Raising a lower bound with dressed operators: 5 electrons in 7 orbitals of the radical [NH]F

The radical FHN (SMILES [NH]F). Bond lengths in Å: N–H 1.03. We keep 5 electrons in 7 localized ROHF/6-31G orbitals of the doublet, and freeze the other 12. Filled in the mean field: 1 = σ(N–H), 2 = sp(N). Half filled: 3 = p(N). Empty: 4 = σ*(N–H), 5 = outer sp(N), 6 = outer p(N), 7 = outer sp′(N). Outer orbitals lie beyond the valence shells.

Let a_p and b_p remove an up and a down electron from orbital p, and E_pq = a_p†a_q + b_p†b_q. Then H = Σ h_pq E_pq + ½ Σ (pq|rs) (E_pq E_rs − δ_qr E_ps) is defined by these rounded integrals, with h_pq = h_qp and (pq|rs) = (qp|rs) = (rs|pq). Any others are set to zero. That can drop small repulsion integrals, apart from their mean field, which we add to h. With that and the rounding, this H is only a model of the active space. Energies are in millihartree.
h11 = −3228, h22 = −3071, h33 = −2807, h44 = −2117, h55 = −1526, h66 = −1550, h77 = −1173, h12 = −245, h14 = −458, h15 = −77, h17 = 284, h24 = −18, h25 = 545, h27 = 34, h36 = 535, h45 = −100, h47 = 263, h57 = 3
(11|11) = 777, (11|22) = 505, (11|33) = 571, (11|44) = 677, (11|55) = 429, (11|66) = 477, (11|77) = 513, (22|22) = 794, (22|33) = 639, (22|44) = 482, (22|55) = 638, (22|66) = 524, (22|77) = 449, (33|33) = 681, (33|44) = 515, (33|55) = 524, (33|66) = 551, (33|77) = 464, (44|44) = 651, (44|55) = 411, (44|66) = 441, (44|77) = 467, (55|55) = 563, (55|66) = 456, (55|77) = 402, (66|66) = 490, (66|77) = 414, (77|77) = 427
(12|12) = 22, (13|13) = 50, (14|14) = 174, (16|16) = 16, (17|17) = 59, (23|23) = 94, (24|24) = 36, (25|25) = 137, (26|26) = 26, (27|27) = 15, (34|34) = 26, (35|35) = 24, (36|36) = 124, (37|37) = 20, (45|45) = 18, (46|46) = 19, (47|47) = 59, (56|56) = 49, (57|57) = 33, (67|67) = 40
(11|12) = 26, (11|14) = 58, (11|15) = 23, (11|17) = −114, (11|24) = 48, (11|25) = −107, (11|36) = −126, (11|45) = 26, (11|47) = −80, (11|57) = 27, (22|14) = 144, (22|15) = 17, (22|17) = −53, (22|24) = −46, (22|25) = −190, (22|27) = −24, (22|36) = −159, (22|45) = 15, (22|47) = −75, (33|12) = 28, (33|14) = 149, (33|15) = 19, (33|17) = −65, (33|25) = −150, (33|27) = −10, (33|36) = −174, (33|45) = 18, (33|47) = −91, (33|57) = 16, (44|12) = 10, (44|14) = 10, (44|15) = 17, (44|17) = −104, (44|24) = 38, (44|25) = −103, (44|36) = −114, (44|45) = 29, (44|47) = −49, (44|57) = 20, (55|14) = 110, (55|15) = 12, (55|17) = −38, (55|24) = −37, (55|25) = −119, (55|27) = −20, (55|36) = −110, (55|47) = −57, (66|12) = 18, (66|14) = 102, (66|15) = 15, (66|17) = −44, (66|25) = −102, (66|36) = −115, (66|45) = 13, (66|47) = −69, (66|57) = 13, (77|12) = 19, (77|14) = 57, (77|15) = 12, (77|17) = −43, (77|24) = 15, (77|25) = −61, (77|36) = −67, (77|47) = −52, (77|57) = 19
(12|14) = 22, (12|24) = 20, (12|36) = −10, (12|47) = −16, (12|57) = 17, (13|16) = −11, (13|23) = 40, (13|26) = −11, (13|34) = 31, (13|46) = −26, (13|56) = 21, (13|67) = 35, (14|15) = 11, (14|17) = −35, (14|24) = −17, (14|25) = −63, (14|27) = −17, (14|36) = −82, (14|47) = −85, (15|25) = −13, (15|45) = 10, (16|34) = −15, (16|37) = 13, (17|24) = −12, (17|25) = 40, (17|36) = 52, (17|47) = 31, (23|26) = −24, (23|34) = 21, (23|35) = −20, (23|46) = −21, (23|56) = 58, (23|67) = 32, (24|57) = 20, (25|36) = 96, (25|45) = −25, (25|47) = 45, (25|57) = −10, (26|35) = 24, (27|36) = 12, (27|57) = 13, (34|46) = −17, (34|67) = 17, (36|45) = −15, (36|47) = 53, (37|67) = 15, (46|56) = −12, (46|67) = −19, (56|67) = 22

E₀ is the lowest energy of this finite-basis H for 5 electrons with total spin 1/2. ⟨H⟩ is linear in the moments γ_pq = ⟨E_pq⟩ and Γ(pq|rs) = ⟨E_pq E_rs⟩ − δ_qr γ_ps, the spin-free one- and two-electron reduced density matrices (RDMs). As H is real, we can take the state to be real, with γ_pq = γ_qp and Γ(pq|rs) = Γ(rs|pq) = Γ(qp|sr). Minimizing ⟨H⟩ over all values of the moments that meet a chosen set of necessary conditions is a semidefinite program, and gives a lower bound (the variational 2-RDM method, or bootstrap).

Our operators are the excitations E_pq, the triplet excitations M_pq = √6 b_p†a_q, the singlet pairs S_pq = b_q a_p + b_p a_q, the triplet pairs T_pq = √6 a_q a_p, the hole pairs S† and T†, and c_p = √2 a_p and c†. The square roots only clear fractions. Averaging a state over all directions of its spin leaves γ and Γ unchanged, so we always do so, for trial states too. Then γ and Γ determine the averages of our operators' products. Normal ordering gives
⟨M_pq†M_rs⟩ = 3δ_pr γ_qs − Γ(qp|rs) − 2Γ(qs|rp)
⟨S_pq†S_rs⟩ = Γ(pr|qs) + Γ(ps|qr)
⟨T_pq†T_rs⟩ = Γ(pr|qs) − Γ(ps|qr)
⟨c_p†c_q⟩ = γ_pq
For holes, add 2δ_pq w_rs + 2δ_rs w_pq − δ_ps w_rq − δ_rq w_ps to each Γ(pq|rs), where w = δ − γ.

The N-representability conditions that we impose are:
- Sum rules, two for the number of electrons and one for the total spin: Σ γ_pp = 5, Σ_r Γ(pq|rr) = 4γ_pq and Σ Γ(pq|qp) = −4.
- Box bounds: 0 ≤ γ_pp ≤ 2, 0 ≤ Γ(pp|qq) ≤ 4, and any other γ is within ±1 and Γ within ±2.
- ⟨A†A⟩ ≥ 0 for each single operator A above.
- The square O†O has ⟨O†O⟩ ≥ 0 for every real combination O of the operators in a chosen basis, so that their moment matrix ⟨A†B⟩ is positive semidefinite. It has a block for each type of operator, and the constant 1 counts as type E. Complete blocks give the P (S, T), Q (S†, T†) and G (E, M) conditions.

This H is small enough to diagonalize, so we do that first. To make a trial state, we take the main kets of the exact lowest state, and optimize and round their amplitudes. This trial state, which we don't normalize, gives an upper bound. In its kets, pq creates the singlet pair a_p†b_q† + a_q†b_p†, pp creates a_p†b_p†, and a lone p creates a_p†.
ψ = 200|11 22 3⟩ − 18|22 44 3⟩ − 11|11 55 3⟩ + 7|22 34 1⟩ − 5|11 25 6⟩ − 5|12 44 3⟩ + 5|14 22 6⟩ − 4|11 44 3⟩ + 4|14 25 3⟩ − 3|11 33 6⟩ − 3|11 35 2⟩ + 3|11 56 2⟩ + 3|14 22 3⟩ − 3|17 22 6⟩ − 3|22 77 3⟩ − 2|11 23 4⟩ − 2|11 66 3⟩ − 2|12 55 3⟩ − 2|17 25 3⟩ − 2|22 46 1⟩ + 2|22 47 3⟩ − |12 47 3⟩ − |22 45 3⟩ + |25 44 6⟩
Its energy is U ≈ −9630.418, and its correlation energy, counted from its first ket, is 48. The orbitals hold 1.98, 1.99, 1.00, 0.02, 0.01, 0.01 and 0.00 electrons, each rounded separately. By the gap we mean U minus the lower bound, and by a gain or loss a rise or fall of the lower bound. We also solve with complete blocks beforehand, and use that bound and E₀ to judge our progress and decide when to stop.

We start with these operators in the basis:
Complete blocks: E, T†
The bound is then −9718.9.

The solver's cost grows with the size of the moment matrix, so here we add dressed operators: fixed combinations of up to 6 terms, each of which takes only one row. To find candidates, we take the matrix that each block would have if it were complete, as 1 − θ times its value at the minimizer plus θ times its value in ψ. We search it for small submatrices with a negative eigenvalue, and round the lowest eigenvectors of the most promising. There are three ways to use each: imposing only its own square, adding it to the basis as one operator, so that it can mix with the others in its block, and adding each of its terms separately. Each way includes the one before. At each step we try each candidate as one operator, and keep the one that gains most. Afterwards we compare the three ways for the winner and a random sample of the others. Choices are made before rounding, and ties or very near ties are broken arbitrarily. Gains, losses and computed bounds follow from the rounded gaps, so a very small gain or loss shows as zero. Moments, matrix entries, weights and other diagnostics are each rounded from unrounded values, so they can disagree in the last digits, or show as zero when small. Numbers are computed in floating point unless they are called proved. Proved bounds are rounded outwards, and the windows between them come from the printed numbers, as do percentages. By the minimizer we mean the optimal moments, taken near their analytic centre if they aren't unique.

The dual solution is a certificate: it writes ⟨H⟩ as the bound plus nonnegative terms, such as weighted squares. A term's slack is its value in ψ, so the slacks add up to the gap and show where the bound, or ψ, falls short. In a tight certificate, an operator's square can therefore have a large weight only if the operator nearly annihilates ψ. A certificate's split into squares isn't unique, so squares that we quote in different places can come from different splits. If a square averages to −v at the minimizer, forcing it up to zero should raise the bound by about kv²/2, where k is its stiffness. A new operator often gains more than that, since it allows other squares too. One extra solve gives the stiffness of every square: 1/k = gᵀ(∇²Φ)⁻¹g, where g is the gradient of that average with respect to the independent moments, and Φ = −μ Σ log det is the interior-point solver's barrier, summed over the blocks and scalar inequalities, at the central path's point with μ = gap/200.

Step 1. The gap is 88.5. We try 19 candidates, and show 5.
Terms with most slack, taking at most one from each block: the square of E14 − 0.86 E36 − 0.75 E25 − 1.31 + … with weight 220 has 20; the square of M14 with weight 85 has 5.
The off-diagonal moments that lower the minimizer's energy most, relative to ψ, are Γ(14|14) = −0.41 (−0.18 in ψ; coefficient 174 in ⟨H⟩, counting every term with this moment), γ12 = 0.05 (0.01 in ψ; coefficient −490 in ⟨H⟩), Γ(23|23) = −0.21 (0.00 in ψ; coefficient 94 in ⟨H⟩) and Γ(25|25) = −0.25 (−0.11 in ψ; coefficient 137 in ⟨H⟩).
The minimizer has Γ(23|23) = −0.21 (0.00 in ψ; coefficient 94 in ⟨H⟩) and Γ(22|22) = 1.78 (1.98 in ψ). For A = S22†, B = S33†, C = S11† and D = S44†,
⟨A†A⟩ = 4 − 4γ22 + 2Γ(22|22) = 0
⟨A†B⟩ = 2Γ(23|23) = −0.41, ⟨B†B⟩ = 4 − 4γ33 + 2Γ(33|33) = 0
⟨A†C⟩ = 2Γ(12|12) = −0.06, ⟨B†C⟩ = 2Γ(13|13) = −0.23, ⟨C†C⟩ = 4 − 4γ11 + 2Γ(11|11) = 0
⟨A†D⟩ = 2Γ(24|24) = −0.59, ⟨B†D⟩ = 2Γ(34|34) = −0.20, ⟨C†D⟩ = 2Γ(14|14) = −0.81, ⟨D†D⟩ = 4 − 4γ44 + 2Γ(44|44) = 3.80
So O = A + B + 0.8C + 0.3D has ⟨O†O⟩ = −1.8, against 0.20 in ψ.
θ | O | ⟨O†O⟩ | in ψ | k | kv²/2 | gain from its square | as one operator | as separate terms
0 | S22† + S33† + 0.8 S11† + 0.3 S44† + 0.2 S66† | −2.0 | 0.35 | 8.8 | 18 | 16.5 | 16.5 | 24.0
0 | S22† + S33† | −0.83 | 0.034 | 31 | 11 | 8.7 | 8.7 | 8.7
0 | S22† + S33† + 0.8 S11† + 0.3 S44† | −1.8 | 0.20 | 10 | 16 | 15.3 | 15.3 | 21.6
0 | S33† + 0.9 S22† + 0.6 S11† | −1.1 | 0.05 | 19 | 11 | 10.8 | 10.8 | 11.3
0 | T17 − 0.9 T14 + 0.5 T15 | −0.14 | 0.013 | 67 | 0.7 | 1.5 | 1.5 | 2.0
We keep S22† + S33† + 0.8 S11† + 0.3 S44† + 0.2 S66†. Since S11† puts an electron into the nearly full σ(N–H), it nearly annihilates ψ, and its square averages to only 0.034 there.

Step 2. The gap is 72.0. We try 19 candidates, and show 5.
The minimizer has Γ(14|14) = −0.36 (−0.18 in ψ; coefficient 174 in ⟨H⟩), Γ(11|11) = 1.90 and Γ(44|44) = 0.005. For O = S44 + 0.2 S11,
⟨O†O⟩ = 2Γ(44|44) + 0.08Γ(11|11) + 0.8Γ(14|14) = 0.010 + 0.152 − 0.288 = −0.126, against 0.055 in ψ.
θ | O | ⟨O†O⟩ | in ψ | k | kv²/2 | gain from its square | as one operator | as separate terms
0 | M14 − 0.7 M25 − 0.6 M36 − 0.2 M41 + 0.2 M63 + 0.1 M52 | −0.69 | 0.20 | 29 | 6.9 | 11.8 | 11.8 | 24.1
0.7 | M14 − 0.6 M25 − 0.5 M36 − 0.1 M41 + 0.1 M52 + 0.1 M63 | −0.48 | 0.059 | 67 | 7.7 | 16.3 | 16.3 | 24.1
0.7 | S33 + 0.9 S55 + 0.8 S66 + 0.7 S77 + 0.1 S22 | −0.90 | 0.010 | 6.1 | 2.5 | 2.9 | 2.9 | 8.6
0 | S44 + 0.2 S11 | −0.13 | 0.055 | 400 | 3.4 | 3.8 | 3.8 | 5.0
0 | S11† + 0.2 S44† | −0.12 | 0.050 | 380 | 2.7 | 3.8 | 4.4 | 5.3
We keep M14 − 0.6 M25 − 0.5 M36 − 0.1 M41 + 0.1 M52 + 0.1 M63. To see why M14 and M41 go together, note that M14|22 44 3⟩ = −M41|11 22 3⟩. These kets have amplitudes −18 and 200 in ψ, so they cancel in M14 − 0.09 M41. Its square averages to 0.0087 in ψ, against 0.056 for M14 alone.

Step 3. The gap is 55.7. We try 18 candidates, and show 4.
Slack in each block or other part of the certificate, leaving out any that rounds to zero: single operators 4, E 41, M 4, S† 5, T† 2.
Terms with most slack: the square of E36 + E25 + 0.8 E17 + 1.49 + … with weight 187 has 9; the square of S22† + S33† + 0.8 S11† + 0.3 S44† + … with weight 15 has 5; the square of M14 − 0.6 M25 − 0.5 M36 − 0.1 M41 + … with weight 63 has 3.7.
Off the diagonal, the energy is lowered most by γ12 = 0.05 (0.01 in ψ; coefficient −490 in ⟨H⟩), Γ(14|14) = −0.29 (−0.18 in ψ; coefficient 174 in ⟨H⟩) and Γ(25|25) = −0.22 (−0.11 in ψ; coefficient 137 in ⟨H⟩).
The minimizer has Γ(25|25) = −0.22 (−0.11 in ψ; coefficient 137 in ⟨H⟩), Γ(22|22) = 1.83 and Γ(55|55) = 0. For O = S55 + 0.1 S22,
⟨O†O⟩ = 2Γ(55|55) + 0.02Γ(22|22) + 0.4Γ(25|25) = 0.000 + 0.037 − 0.088 = −0.051, against 0.0092 in ψ.
θ | O | ⟨O†O⟩ | in ψ | k | kv²/2 | gain from its square | as one operator | as separate terms
0.7 | M25 + 0.9 M14 − 0.1 M41 − 0.1 M52 | −0.30 | 0.020 | 68 | 3.1 | 4.4 | 5.7 | 7.3
0.7 | S55 + 0.9 S33 + 0.7 S66 + 0.7 S77 + 0.1 S22 | −0.66 | 0.008 | 7.6 | 1.7 | 2.2 | 2.2 | 6.2
0 | S55 + 0.1 S22 | −0.051 | 0.0092 | 1400 | 1.8 | 2.0 | 2.0 | 2.0
0.7 | S12† + S33† + 0.2 S22† | −0.45 | 0.022 | 32 | 3.2 | 3.9 | 4.0 | 6.3
We keep M25 + 0.9 M14 − 0.1 M41 − 0.1 M52. Note that M25|11 55 3⟩ = −M52|11 22 3⟩. These kets have amplitudes −11 and 200 in ψ, so they cancel in M25 − 0.055 M52. Its square averages to 0.0022 in ψ, against 0.020 for M25 alone.

Step 4. The gap is 50.0. We try 17 candidates, and show 6.
The minimizer has Γ(23|65) = −0.018 (−0.004 in ψ; coefficient 116 in ⟨H⟩), Γ(25|63) = 0.018 (0.006 in ψ; coefficient 192 in ⟨H⟩), Γ(26|62) = 0.003 (−0.005 in ψ; coefficient 26 in ⟨H⟩), Γ(22|66) = 0.003, Γ(33|55) = 0.012 and Γ(35|53) = 0.001. For O = T26 + 0.9 T35,
⟨O†O⟩ = [Γ(22|66) − Γ(26|62)] + 0.81[Γ(33|55) − Γ(35|53)] + 1.8[Γ(23|65) − Γ(25|63)] = 0.000 + 0.009 − 0.065 = −0.056, against 0.0024 in ψ.
θ | O | ⟨O†O⟩ | in ψ | k | kv²/2 | gain from its square | as one operator | as separate terms
0.7 | M14 − M17 + 0.6 M24 − 0.1 M33 − 0.1 M41 + 0.05 M71 | −0.16 | 0.017 | 67 | 0.9 | 1.4 | 2.4 | 5.2
0.7 | M17 − 0.6 M14 + 0.08 M41 − 0.04 M71 | −0.069 | 0.0060 | 190 | 0.5 | 0.9 | 1.4 | 3.6
0 | S55 + 0.9 S33 + 0.8 S77 + 0.7 S66 + 0.2 S22 | −0.66 | 0.079 | 6.8 | 1.5 | 1.8 | 1.8 | 4.4
0 | S12† + S33† | −0.46 | 0.023 | 30 | 3.2 | 3.6 | 4.0 | 4.2
0 | T14 − 0.7 T17 − 0.4 T36 − 0.3 T24 | −0.10 | 0.008 | 150 | 0.8 | 1.6 | 1.6 | 2.6
0 | T26 + 0.9 T35 | −0.056 | 0.0024 | 400 | 0.6 | 1.1 | 1.1 | 1.2
We keep S12† + S33†. Since S12† puts an electron into the nearly full sp(N), it nearly annihilates ψ, and its square averages to only 0.0041 there.

Step 5. The gap is 46.0. We try 20 candidates, and show 5.
The minimizer has Γ(22|22) = 1.830 (1.98 in ψ), γ33 = 1.062 (1.00 in ψ), Γ(23|23) = −0.031 (0.000 in ψ; coefficient 94 in ⟨H⟩), γ22 = 1.915, γ55 = 0.02, Γ(25|25) = −0.13, Γ(33|33) = 0.125, Γ(35|35) = −0.11 and Γ(55|55) = 0. For O = S22† + S33† + 0.1 S55†,
⟨O†O⟩ = [4 − 4γ22 + 2Γ(22|22)] + [4 − 4γ33 + 2Γ(33|33)] + 0.01[4 − 4γ55 + 2Γ(55|55)] + 4Γ(23|23) + 0.4Γ(25|25) + 0.4Γ(35|35) = 0.000 + 0.002 + 0.039 − 0.124 − 0.052 − 0.044 = −0.179, against 0.030 in ψ.
θ | O | ⟨O†O⟩ | in ψ | k | kv²/2 | gain from its square | as one operator | as separate terms
0.7 | M17 − 0.6 M14 + 0.07 M41 − 0.04 M71 | −0.063 | 0.0047 | 200 | 0.4 | 0.8 | 1.1 | 3.4
0 | S55 + 0.9 S33 + 0.8 S77 + 0.6 S66 + 0.2 S22 | −0.69 | 0.080 | 7.5 | 1.8 | 1.8 | 1.8 | 4.3
0 | S55 + 0.6 S33 | −0.18 | 0.013 | 30 | 0.5 | 0.5 | 0.5 | 0.7
0 | S22† + 0.8 S33† − 0.2 S36† + 0.1 S55† + 0.1 S77† | −0.22 | 0.091 | 39 | 0.9 | 1.1 | 3.7 | 6.5
0 | S22† + S33† + 0.1 S55† | −0.18 | 0.030 | 28 | 0.5 | 0.5 | 2.0 | 4.0
We keep S22† + 0.8 S33† − 0.2 S36† + 0.1 S55† + 0.1 S77†. Note that S22†|11 55 3⟩ = S55†|11 22 3⟩. These kets have amplitudes −11 and 200 in ψ, so they cancel in S22† + 0.055 S55†. Its square averages to 0.0030 in ψ, against 0.015 for S22† alone.

Step 6. The gap is 42.3. We try 17 candidates, and show 6.
The minimizer has γ47 = 0.0126 (−0.003 in ψ; coefficient 526 in ⟨H⟩), γ57 = −0.0097 (0.000 in ψ; coefficient 6 in ⟨H⟩), γ44 = 0.042, γ45 = 0.007, γ55 = 0.015 and γ77 = 0.0071. For O = c7 + 0.6 c5 − 0.4 c4,
⟨O†O⟩ = γ77 + 0.36γ55 + 0.16γ44 + 1.2γ57 − 0.8γ47 − 0.48γ45 = 0.0071 + 0.0054 + 0.0067 − 0.0116 − 0.0101 − 0.0034 = −0.0059, against 0.011 in ψ.
θ | O | ⟨O†O⟩ | in ψ | k | kv²/2 | gain from its square | as one operator | as separate terms
0 | M17 + 0.9 M36 − 0.1 M63 − 0.1 M71 | −0.11 | 0.086 | 110 | 0.7 | 1.2 | 2.0 | 3.8
0 | S55 + 0.9 S33 + 0.9 S66 + 0.8 S77 + 0.1 S22 | −0.54 | 0.008 | 6.6 | 1.0 | 1.2 | 1.2 | 3.6
0.7 | S22† − 0.7 S33† + 0.3 S14† − 0.3 S24† | −0.20 | 0.026 | 93 | 1.9 | 2.5 | 3.2 | 3.8
0 | S22† − 0.9 S33† − 0.4 S24† | −0.23 | 0.032 | 74 | 2.0 | 2.3 | 3.1 | 3.5
0 | T14 − 0.6 T17 − 0.6 T24 | −0.11 | 0.017 | 150 | 0.9 | 2.0 | 2.0 | 2.7
0 | c7 + 0.6 c5 − 0.4 c4 | −0.0059 | 0.011 | 3000 | 0.1 | 0.1 | 0.1 | 0.1
We keep S22† − 0.7 S33† + 0.3 S14† − 0.3 S24†.

Step 7. The gap is 39.1. We try 18 candidates, and show 5.
Slack by part: box bounds 0.2, single operators 1.9, E 27.8, M 4.5, S† 3.3, T† 1.4.
The minimizer has γ33 = 1.04 (1.00 in ψ) and Γ(12|33) = 0.04 (0.01 in ψ; coefficient 56 in ⟨H⟩). For A = S23†, B = S13† and C = S35†,
⟨A†A⟩ = 2 − γ22 − γ33 + Γ(22|33) + Γ(23|32) = 0
⟨A†B⟩ = −γ12 + Γ(12|33) + Γ(13|32) = 0.021, ⟨B†B⟩ = 2 − γ11 − γ33 + Γ(11|33) + Γ(13|31) = 0.003
⟨A†C⟩ = −γ25 + Γ(23|35) + Γ(25|33) = 0.07, ⟨B†C⟩ = −γ15 + Γ(13|35) + Γ(15|33) = −0.02, ⟨C†C⟩ = 2 − γ33 − γ55 + Γ(33|55) + Γ(35|53) = 0.95
So O = A − 0.8B − 0.1C has ⟨O†O⟩ = −0.039, against 0.028 in ψ.
θ | O | ⟨O†O⟩ | in ψ | k | kv²/2 | gain from its square | as one operator | as separate terms
0 | M17 + 0.8 M36 − 0.6 M14 + 0.1 M41 − 0.1 M63 − 0.1 M71 | −0.18 | 0.081 | 68 | 1.1 | 1.9 | 2.2 | 4.8
0 | S11† + 0.6 S12† + 0.5 S22† − 0.2 S36† + 0.1 S44† + 0.1 S66† | −0.064 | 0.075 | 130 | 0.3 | 0.4 | 0.5 | 1.4
0 | S23† − 0.8 S13† − 0.1 S35† | −0.039 | 0.028 | 140 | 0.1 | 0.2 | 0.2 | 0.4
0.7 | S11† + 0.8 S12† + 0.2 S22† + 0.1 S44† − 0.05 S47† + 0.03 S77† | −0.057 | 0.0051 | 330 | 0.5 | 0.7 | 0.9 | 1.7
0 | c7 + 0.6 c5 − 0.4 c4 | −0.0056 | 0.011 | 3000 | <0.1 | 0.0 | 0.0 | 0.0
We keep M17 + 0.8 M36 − 0.6 M14 + 0.1 M41 − 0.1 M63 − 0.1 M71.

Step 8. The gap is 36.9. We try 18 candidates, and show 6.
Terms with most slack: the square of E36 + 0.89 E25 − 0.79 E14 + 1.41 + … with weight 215 has 6; the square of M14 − 0.77 M25 − 0.76 M36 − 0.34 M17 + … with weight 45 has 3.9; the square of S33† + 0.95 S22† + 0.3 S11† + 0.22 S12† + … with weight 38 has 2.8.
The minimizer has Γ(44|47) = −0.022 (−0.001 in ψ; coefficient −98 in ⟨H⟩), γ47 = 0.013 (−0.003 in ψ; coefficient 526 in ⟨H⟩), Γ(44|44) = 0.035 (0.019 in ψ), γ44 = 0.037, γ77 = 0.005, Γ(44|77) = 0.00 and Γ(47|74) = 0.00. For O = M44 − M47,
⟨O†O⟩ = [3γ44 − 3Γ(44|44)] + [3γ77 − 2Γ(44|77) − Γ(47|74)] − 2[3γ47 − 3Γ(44|47)] = 0.006 + 0.015 − 0.210 = −0.189, against 0.033 in ψ.
θ | O | ⟨O†O⟩ | in ψ | k | kv²/2 | gain from its square | as one operator | as separate terms
0 | M44 − M47 | −0.19 | 0.033 | 30 | 0.5 | 0.8 | 0.9 | 1.0
0.7 | M44 − M47 + 0.3 M11 + 0.3 M66 − 0.3 M74 | −0.26 | 0.026 | 22 | 0.7 | 1.1 | 1.3 | 2.1
0.7 | M47 − 0.8 M44 | −0.15 | 0.024 | 50 | 0.6 | 0.8 | 1.0 | 1.0
0.7 | S66 + 0.5 S33 | −0.089 | 0.0006 | 110 | 0.4 | 0.6 | 0.6 | 1.1
0 | S11† + 0.5 S12† + 0.4 S22† − 0.1 S36† + 0.1 S44† + 0.1 S66† | −0.071 | 0.049 | 210 | 0.5 | 0.7 | 0.8 | 1.5
0.7 | T14 − T17 − 0.2 T24 − 0.2 T36 | −0.13 | 0.007 | 110 | 0.9 | 1.7 | 1.7 | 2.5
We keep T14 − T17 − 0.2 T24 − 0.2 T36.

Step 9. The gap is 35.2. We try 17 candidates, and show 6.
Off the diagonal, the energy is lowered most by γ25 = 0.000 (0.014 in ψ; coefficient 1090 in ⟨H⟩), γ12 = 0.033 (0.006 in ψ; coefficient −490 in ⟨H⟩), Γ(14|14) = −0.25 (−0.18 in ψ; coefficient 174 in ⟨H⟩) and Γ(36|36) = −0.07 (0.00 in ψ; coefficient 124 in ⟨H⟩).
The minimizer has Γ(23|65) = −0.021 (−0.004 in ψ; coefficient 116 in ⟨H⟩), Γ(25|63) = 0.017 (0.006 in ψ; coefficient 192 in ⟨H⟩), Γ(22|66) = 0 (0.007 in ψ), Γ(26|62) = 0, Γ(33|55) = 0.02 and Γ(35|53) = −0.01. For O = T26 + 0.7 T35,
⟨O†O⟩ = [Γ(22|66) − Γ(26|62)] + 0.49[Γ(33|55) − Γ(35|53)] + 1.4[Γ(23|65) − Γ(25|63)] = 0.000 + 0.015 − 0.053 = −0.038, against 0.0027 in ψ.
θ | O | ⟨O†O⟩ | in ψ | k | kv²/2 | gain from its square | as one operator | as separate terms
0 | M14 − 0.7 M27 − 0.5 M25 − 0.1 M33 − 0.1 M41 | −0.10 | 0.021 | 150 | 0.8 | 1.4 | 2.0 | 2.9
0 | S55 + S77 + 0.8 S33 | −0.31 | 0.014 | 9.4 | 0.5 | 0.5 | 0.5 | 0.8
0 | S11† + 0.4 S22† − 0.1 S36† + 0.1 S44† + 0.1 S66† + 0.06 S77† | −0.057 | 0.056 | 160 | 0.3 | 0.4 | 0.8 | 1.7
0.7 | S11† + 0.5 S12† + 0.2 S22† + 0.1 S44† + 0.03 S77† + 0.02 S66† | −0.048 | 0.0053 | 500 | 0.6 | 0.7 | 0.9 | 1.4
0 | T26 + 0.7 T35 | −0.038 | 0.0027 | 760 | 0.5 | 0.8 | 0.8 | 0.8
0.7 | T26 + T37 + 0.9 T35 + 0.3 T16 | −0.13 | 0.003 | 88 | 0.7 | 1.3 | 1.3 | 1.7
We keep M14 − 0.7 M27 − 0.5 M25 − 0.1 M33 − 0.1 M41.

Step 10. The gap is 33.2. We try 15 candidates, and show 4.
The minimizer has Γ(23|65) = −0.022 (−0.004 in ψ; coefficient 116 in ⟨H⟩), Γ(25|63) = 0.018 (0.006 in ψ; coefficient 192 in ⟨H⟩), Γ(22|66) = 0.001, Γ(26|62) = 0.001, Γ(33|55) = 0.02 and Γ(35|53) = −0.01. For O = T26 + 0.7 T35,
⟨O†O⟩ = [Γ(22|66) − Γ(26|62)] + 0.49[Γ(33|55) − Γ(35|53)] + 1.4[Γ(23|65) − Γ(25|63)] = 0.000 + 0.015 − 0.056 = −0.041, against 0.0027 in ψ.
θ | O | ⟨O†O⟩ | in ψ | k | kv²/2 | gain from its square | as one operator | as separate terms
0 | S23† − 0.9 S13† | −0.066 | 0.024 | 110 | 0.2 | 0.4 | 0.4 | 0.5
0.7 | S23† − 0.6 S13† + 0.04 S56† | −0.053 | 0.015 | 250 | 0.4 | 0.6 | 0.6 | 0.8
0 | T26 + 0.7 T35 | −0.041 | 0.0027 | 790 | 0.7 | 0.8 | 0.8 | 0.8
0.7 | T25 + 0.8 T36 + 0.6 T27 | −0.10 | 0.001 | 260 | 1.3 | 1.7 | 1.7 | 1.8
We keep T25 + 0.8 T36 + 0.6 T27.

Step 11. The gap is 31.5. We try 17 candidates, and show 4.
The minimizer has Γ(36|36) = −0.075 (0.00 in ψ; coefficient 124 in ⟨H⟩), Γ(33|33) = 0.04 and Γ(66|66) = 0. For O = S66 + 0.8 S33,
⟨O†O⟩ = 2Γ(66|66) + 1.28Γ(33|33) + 3.2Γ(36|36) = 0.000 + 0.051 − 0.240 = −0.189, against 0.001 in ψ.
θ | O | ⟨O†O⟩ | in ψ | k | kv²/2 | gain from its square | as one operator | as separate terms
0 | S66 + 0.8 S33 | −0.19 | 0.001 | 41 | 0.7 | 0.9 | 0.9 | 1.6
0.7 | S33 + 0.8 S66 + 0.6 S55 + 0.6 S77 | −0.46 | 0.008 | 9.3 | 1.0 | 1.5 | 1.5 | 2.5
0.7 | S11† + 0.7 S12† + 0.1 S44† − 0.02 S47† + 0.02 S66† + 0.02 S77† | −0.042 | 0.0054 | 420 | 0.4 | 0.4 | 0.6 | 1.3
0.7 | S11† + 0.8 S12† + 0.08 S44† | −0.031 | 0.0035 | 360 | 0.2 | 0.2 | 0.5 | 0.8
We keep S33 + 0.8 S66 + 0.6 S55 + 0.6 S77.

Step 12. The gap is 30.0. We try 19 candidates, and show 5.
The minimizer has Γ(36|36) = −0.049 (0.00 in ψ; coefficient 124 in ⟨H⟩), Γ(16|16) = −0.12 (0.00 in ψ; coefficient 16 in ⟨H⟩), Γ(11|11) = 1.94, Γ(13|13) = 0.00, Γ(33|33) = 0.08 and Γ(66|66) = 0. For O = S66 + 0.5 S33 + 0.1 S11,
⟨O†O⟩ = 2Γ(66|66) + 0.5Γ(33|33) + 0.02Γ(11|11) + 2Γ(36|36) + 0.4Γ(16|16) + 0.2Γ(13|13) = 0.000 + 0.040 + 0.039 − 0.098 − 0.048 + 0.000 = −0.067, against 0.040 in ψ.
θ | O | ⟨O†O⟩ | in ψ | k | kv²/2 | gain from its square | as one operator | as separate terms
0 | M44 − 0.7 M45 | −0.061 | 0.032 | 38 | 0.1 | 0.1 | 0.2 | 0.3
0 | S66 + 0.8 S44 + 0.5 S33 + 0.5 S77 + 0.2 S11 + 0.1 S22 | −0.25 | 0.083 | 25 | 0.8 | 1.1 | 1.2 | 3.0
0 | S66 + 0.5 S33 + 0.1 S11 | −0.067 | 0.040 | 120 | 0.3 | 0.4 | 0.5 | 1.3
0 | T14 − 0.9 T24 + 0.7 T25 + 0.5 T17 + 0.5 T36 | −0.16 | 0.032 | 63 | 0.8 | 1.2 | 1.4 | 2.1
0.7 | T14 + 0.8 T25 − 0.5 T24 | −0.076 | 0.012 | 160 | 0.5 | 0.8 | 1.3 | 1.9
We keep T14 − 0.9 T24 + 0.7 T25 + 0.5 T17 + 0.5 T36.

Step 13. The gap is 28.60. We try 18 candidates, and show 6.
The minimizer has Γ(36|36) = −0.050 (0.00 in ψ; coefficient 124 in ⟨H⟩), Γ(33|33) = 0.06 and Γ(66|66) = 0. For O = S66 + 0.6 S33,
⟨O†O⟩ = 2Γ(66|66) + 0.72Γ(33|33) + 2.4Γ(36|36) = 0.000 + 0.043 − 0.120 = −0.077, against 0.0007 in ψ.
θ | O | ⟨O†O⟩ | in ψ | k | kv²/2 | gain from its square | as one operator | as separate terms
0.7 | M24 + 0.4 M14 − 0.4 M25 − 0.05 M33 | −0.045 | 0.0073 | 180 | 0.18 | 0.23 | 0.92 | 1.35
0 | S66 + 0.6 S33 | −0.077 | 0.0007 | 99 | 0.29 | 0.38 | 0.41 | 1.04
0 | S66 + 0.7 S44 + 0.6 S33 + 0.4 S77 + 0.2 S11 | −0.20 | 0.073 | 24 | 0.48 | 0.67 | 0.79 | 2.22
0 | S11† + 0.4 S22† − 0.1 S36† + 0.1 S44† + 0.1 S66† + 0.05 S77† | −0.045 | 0.053 | 170 | 0.17 | 0.20 | 0.63 | 1.28
0 | S23† − 0.1 S35† + 0.1 S56† | −0.014 | 0.024 | 3300 | 0.32 | 0.42 | 0.42 | 0.77
0 | T26 + 0.6 T35 | −0.020 | 0.0033 | 1200 | 0.24 | 0.46 | 0.46 | 0.54
We keep M24 + 0.4 M14 − 0.4 M25 − 0.05 M33.

Step 14. The gap is 27.68. We try 18 candidates, and show 6.
The minimizer has Γ(36|36) = −0.047 (0.00 in ψ; coefficient 124 in ⟨H⟩), Γ(33|33) = 0.04 and Γ(66|66) = 0. For O = S66 + 0.7 S33,
⟨O†O⟩ = 2Γ(66|66) + 0.98Γ(33|33) + 2.8Γ(36|36) = 0.000 + 0.039 − 0.132 = −0.093, against 0.0008 in ψ.
θ | O | ⟨O†O⟩ | in ψ | k | kv²/2 | gain from its square | as one operator | as separate terms
0 | S66 + 0.7 S33 | −0.093 | 0.0008 | 71 | 0.31 | 0.39 | 0.41 | 0.97
0 | S66 + 0.6 S33 + 0.1 S11 | −0.094 | 0.040 | 90 | 0.40 | 0.51 | 0.72 | 1.36
0.7 | S11† + 0.4 S33† + 0.1 S44† + 0.02 S66† + 0.02 S77† | −0.026 | 0.0064 | 220 | 0.07 | 0.08 | 0.34 | 0.75
0 | T26 + 0.9 T16 + 0.7 T37 + 0.6 T35 − 0.3 T34 | −0.071 | 0.0082 | 95 | 0.24 | 0.37 | 0.37 | 1.02
0 | T26 + 0.6 T16 + 0.5 T35 | −0.027 | 0.010 | 550 | 0.20 | 0.26 | 0.26 | 0.58
0.7 | T26 + 0.7 T35 + 0.7 T37 | −0.030 | 0.0027 | 240 | 0.11 | 0.24 | 0.24 | 0.62
We keep S66 + 0.6 S33 + 0.1 S11.

Step 15. The gap is 26.96. We try 19 candidates, and show 4.
The minimizer has γ33 = 1.024 (0.995 in ψ) and Γ(23|34) = −0.08 (−0.02 in ψ; coefficient 42 in ⟨H⟩). For A = S23†, B = S34† and C = S56†,
⟨A†A⟩ = 2 − γ22 − γ33 + Γ(22|33) + Γ(23|32) = 0
⟨A†B⟩ = −γ24 + Γ(23|34) + Γ(24|33) = −0.09, ⟨B†B⟩ = 2 − γ33 − γ44 + Γ(33|44) + Γ(34|43) = 0.95
⟨A†C⟩ = Γ(25|36) + Γ(26|35) = −0.15, ⟨B†C⟩ = Γ(35|46) + Γ(36|45) = 0.00, ⟨C†C⟩ = 2 − γ55 − γ66 + Γ(55|66) + Γ(56|65) = 1.98
So O = A + 0.1B + 0.1C has ⟨O†O⟩ = −0.019, against 0.024 in ψ.
θ | O | ⟨O†O⟩ | in ψ | k | kv²/2 | gain from its square | as one operator | as separate terms
0 | S56 + 0.2 S23 | −0.019 | 0.021 | 1100 | 0.20 | 0.22 | 0.22 | 0.39
0 | S23† + 0.1 S56† | −0.011 | 0.017 | 4900 | 0.30 | 0.41 | 0.41 | 0.59
0 | S23† + 0.1 S34† + 0.1 S56† | −0.019 | 0.024 | 2800 | 0.51 | 0.65 | 0.65 | 0.94
0 | T26 + 0.6 T16 + 0.4 T35 | −0.023 | 0.010 | 600 | 0.16 | 0.20 | 0.20 | 0.55
We keep S23† + 0.1 S34† + 0.1 S56†.

Step 16. The gap is 26.31. We try 19 candidates, and show 5.
Slack by part: box bounds 0.1, single operators 1.4, E 15.5, M 2.9, S 0.2, S† 4.4, T 0.8, T† 1.0.
Terms with most slack: the square of E25 − 0.89 E14 + 0.66 E36 + 1.35 + … with weight 254 has 3.3; the square of S22† + 0.73 S33† + 0.29 S11† + 0.17 S12† + … with weight 48 has 2.5; the square of M14 − 0.86 M25 − 0.78 M36 − 0.69 M17 + … with weight 32 has 1.9.
Off the diagonal, the energy is lowered most by γ25 = 0.000 (0.014 in ψ; coefficient 1090 in ⟨H⟩), Γ(14|14) = −0.22 (−0.18 in ψ; coefficient 174 in ⟨H⟩) and γ12 = 0.022 (0.006 in ψ; coefficient −490 in ⟨H⟩).
The minimizer has Γ(11|11) = 1.948 (1.968 in ψ) and Γ(13|13) = −0.014 (0.000 in ψ; coefficient 50 in ⟨H⟩). For A = S11†, B = S33†, C = S36† and D = S44†,
⟨A†A⟩ = 4 − 4γ11 + 2Γ(11|11) = 0.051
⟨A†B⟩ = 2Γ(13|13) = −0.027, ⟨B†B⟩ = 4 − 4γ33 + 2Γ(33|33) = 0.009
⟨A†C⟩ = 2Γ(13|16) = 0.11, ⟨B†C⟩ = −2γ36 + 2Γ(33|36) = −0.01, ⟨C†C⟩ = 2 − γ33 − γ66 + Γ(33|66) + Γ(36|63) = 0.99
⟨A†D⟩ = 2Γ(14|14) = −0.45, ⟨B†D⟩ = 2Γ(34|34) = −0.09, ⟨C†D⟩ = 2Γ(34|64) = −0.01, ⟨D†D⟩ = 4 − 4γ44 + 2Γ(44|44) = 3.90
So O = A + 0.7B − 0.1C + 0.1D has ⟨O†O⟩ = −0.056, against 0.021 in ψ.
θ | O | ⟨O†O⟩ | in ψ | k | kv²/2 | gain from its square | as one operator | as separate terms
0.7 | M17 − 0.3 M24 − 0.03 M71 + 0.02 M42 | −0.016 | 0.0019 | 1600 | 0.20 | 0.33 | 1.04 | 2.12
0.7 | S44 + 0.8 S33 + 0.1 S11 | −0.10 | 0.008 | 13 | 0.07 | 0.08 | 0.14 | 0.77
0.7 | S11† + 0.5 S33† + 0.1 S44† + 0.02 S77† | −0.039 | 0.0065 | 150 | 0.11 | 0.11 | 0.32 | 0.45
0.7 | S11† + 0.5 S33† + 0.1 S44† | −0.034 | 0.0073 | 150 | 0.09 | 0.08 | 0.33 | 0.42
0 | S11† + 0.7 S33† − 0.1 S36† + 0.1 S44† | −0.056 | 0.021 | 86 | 0.13 | 0.13 | 0.35 | 0.49
We keep M17 − 0.3 M24 − 0.03 M71 + 0.02 M42. Note that M17|22 77 3⟩ = −M71|11 22 3⟩. These kets have amplitudes −3 and 200 in ψ, so they cancel in M17 − 0.015 M71. Its square averages to 0.00075 in ψ, against 0.0021 for M17 alone.

Step 17. The gap is 25.27. We try 18 candidates, and show 4.
θ | O | ⟨O†O⟩ | in ψ | k | kv²/2 | gain from its square | as one operator | as separate terms
0 | M14 − M24 − M36 + 0.9 M27 − 0.1 M41 + 0.1 M42 | −0.17 | 0.044 | 21 | 0.30 | 0.34 | 1.00 | 2.01
0 | M36 − 0.8 M27 + 0.6 M24 | −0.049 | 0.019 | 82 | 0.10 | 0.17 | 0.60 | 1.06
0 | S55 + 0.1 S22 | −0.016 | 0.0092 | 1800 | 0.23 | 0.28 | 0.36 | 0.55
0.7 | S44 + 0.6 S33 + 0.4 S66 + 0.1 S11 − 0.1 S12 + 0.03 S22 | −0.12 | 0.006 | 23 | 0.17 | 0.21 | 0.28 | 1.90
We keep M14 − M24 − M36 + 0.9 M27 − 0.1 M41 + 0.1 M42.

Step 18. The gap is 24.27. We try 19 candidates, and show 5.
θ | O | ⟨O†O⟩ | in ψ | k | kv²/2 | gain from its square | as one operator | as separate terms
0 | M16 − 0.5 M35 + 0.1 M31 + 0.05 M43 − 0.03 M61 | −0.043 | 0.041 | 170 | 0.16 | 0.19 | 0.19 | 0.38
0 | M46 − 0.6 M65 | −0.033 | 0.022 | 120 | 0.07 | 0.08 | 0.08 | 0.08
0.7 | S44 + 0.6 S33 + 0.6 S66 + 0.1 S11 − 0.1 S12 + 0.04 S22 | −0.11 | 0.007 | 22 | 0.13 | 0.17 | 0.25 | 1.90
0 | S45 + S66 | −0.052 | 0.0013 | 100 | 0.14 | 0.15 | 0.27 | 0.58
0 | T26 + 0.6 T35 | −0.019 | 0.0033 | 1600 | 0.29 | 0.50 | 0.50 | 0.57
We keep T26 + 0.6 T35.

With 18 dressed operators, the bound is −9654.19 and the gap is 23.77. We stop here to keep the program small. The operators' squares alone would leave a gap of 35.4, and their separate terms (39 operators) would leave 20.26.
For comparison, a greedy search with up to 18 plain operators, which also adds many operators at once and prunes them, picks these, with the gap after each: M14 and M41 → 75.7; S22† and S33† → 67.1; M36 → 63.0; S55† → 58.8; S44† → 55.9; S11†, S12† and S66† → 47.0; M25, M52 and M63 → 38.9; S36† → 37.3; M17 and M71 → 34.4; S77† → 33.2; M33 → 32.2.

Completing every block, which gives all of P, Q and G, would leave a gap of 11.06. Adding the T1 and T2 conditions as well, ⟨O†O + OO†⟩ ≥ 0 for every cubic O, would leave 2.967.

The sum-of-squares certificate for the conditions that we chose, rounded to rational numbers and verified in exact arithmetic, proves E₀ ≥ −9654.19. These are some of its main squares:
weight | operator | slack
473 | E25 + 0.32 E36 − 0.24 E22 + 0.8 + … | 1.9
460 | E17 − 0.16 E14 − 0.14 E11 + 0.29 + … | 0.7
399 | E14 − 0.18 E36 − 0.16 E74 − 0.28 + … | 1.7
260 | E36 − 0.19 E33 − 0.15 E11 + 0.7 + … | 0.6
128 | E24 − 0.4 E22 − 0.38 E55 + 0.62 + … | 0.6
119 | E13 − 0.77 E46 + 0.47 E76 + 0.36 E23 + … | 1.5
The sum E22 + E55 counts the electrons in sp(N) and outer sp(N) together, and that number fluctuates much less than its parts: its variance is 0.0046 in ψ, against 0.021 for E22 alone.

With the trial state, we have proved −9654.19 ≤ E₀ ≤ −9630.41, a window of 23.78, or 50% of ψ's correlation energy. Our earlier diagonalization gave E₀ ≈ −9631.89, so the lower bound is off by 22.30 and the upper by 1.48.